The transverse-field Ising model on a pair of butterflies linked at the bodies, at Γ = 1.5

With Pauli matrices on 8 sites, H = C − Γ Σ Xᵢ and C = Σ J ZᵢZⱼ over 12 bonds:
J = −1 on 1–2, 1–3, 1–4, 1–5, 2–3, 2–4, 2–6, 5–6, 5–7, 5–8, 6–7, 6–8
Bound the lowest energy E₀.

Bounds are rounded outwards (lower ones down, upper ones up), and the values g(b) are rounded down before they are summed. Errors come from the printed bounds.

C is least, −12, in 2 configurations, such as all up. So −12 − 8×1.5 = −24 ≤ E₀ ≤ −12. Give each site half of its bonds' energy, of size at most ½Σ|J|. Xᵢ anticommutes with that, so E₀ ≥ −4×√(1.5² + 1²) − 4×√(1.5² + 2²) ≥ −17.212.

No off-diagonal element is positive, so E₀ ≥ min Hψ/ψ over configurations, for any ψ > 0 (Barta). Take ψ = r^(C/2) with r = 0.713. If flipping site i raises C by 2bᵢ, then Hψ/ψ = Σ g(bᵢ) with g(b) = −b/2 − 1.5×0.713ᵇ, which is at least −2.388 at b = 4, −1.763 at 2, −1.5 at 0, −1.951 at −2, −3.805 at −4. The worst configuration at each value of C:
C | configurations | down spins of the worst | Hψ/ψ
−12 | 2 | {} | 4g(4) + 4g(2) ≥ −16.604
−8 | 10 | {3} | 2g(4) + 5g(2) + g(−2) ≥ −15.542
−4 | 52 | {1} | g(4) + 4g(2) + 2g(0) + g(−4) ≥ −16.245
0 | 116 | {3,5} | 3g(2) + 3g(0) + g(−2) + g(−4) ≥ −15.545
4 | 74 | {2,5} | 6g(0) + 2g(−4) ≥ −16.61
8 | 2 | {3,4,5,6} | 8g(−2) ≥ −15.608
So Barta's bound is E₀ ≥ −16.61.

The eigenvector certifies −15.42102 ≤ E₀ ≤ −15.42101. It has mean X ≈ 0.60, and weight ≈ 0.46 on the 2 minima of C. Optimized Barta and Rayleigh bounds, with sizes counted after symmetry, and errors from that upper end relative to the 3.42101 that it gains below −12:
  log ψ ∝ C (1 parameter): −16.603 (35%) and −15.158 (7.7%)
  a weight per bond (3 parameters): −16.348 (27%) and −15.188 (6.8%)
  + ZᵢZⱼ at distance 2 (6 parameters): −15.850 (13%) and −15.371 (1.5%)
  + all ZᵢZⱼ (7 parameters): −15.796 (11%) and −15.379 (1.2%)
  + any function of each bᵢ (9 parameters): −15.536 (3.4%) and −15.409 (0.35%)
Minimizing ⟨H⟩ subject only to ⟨O†O⟩ ≥ 0 needs no enumeration. It gives −15.777 (10%; 23 moments) with O spanned by 1 and single Paulis, −15.777 (10%; 39 moments) with bond ZZ too and −15.450 (0.85%; 162 moments, 0.2 s) with all bond strings.

The two simple lower bounds at other fields, each retuned:
Γ | anticommutation ≥ | r | Barta ≥ | E₀ ≤
0.25 | −12.19 | 0.43 | −12.22 | −12.09
1 | −14.61 | 0.636 | −14.28 | −13.49
3 | −27.08 | 0.8367 | −26.29 | −25.25
10 | −81.00 | 0.9499 | −80.67 | −80.31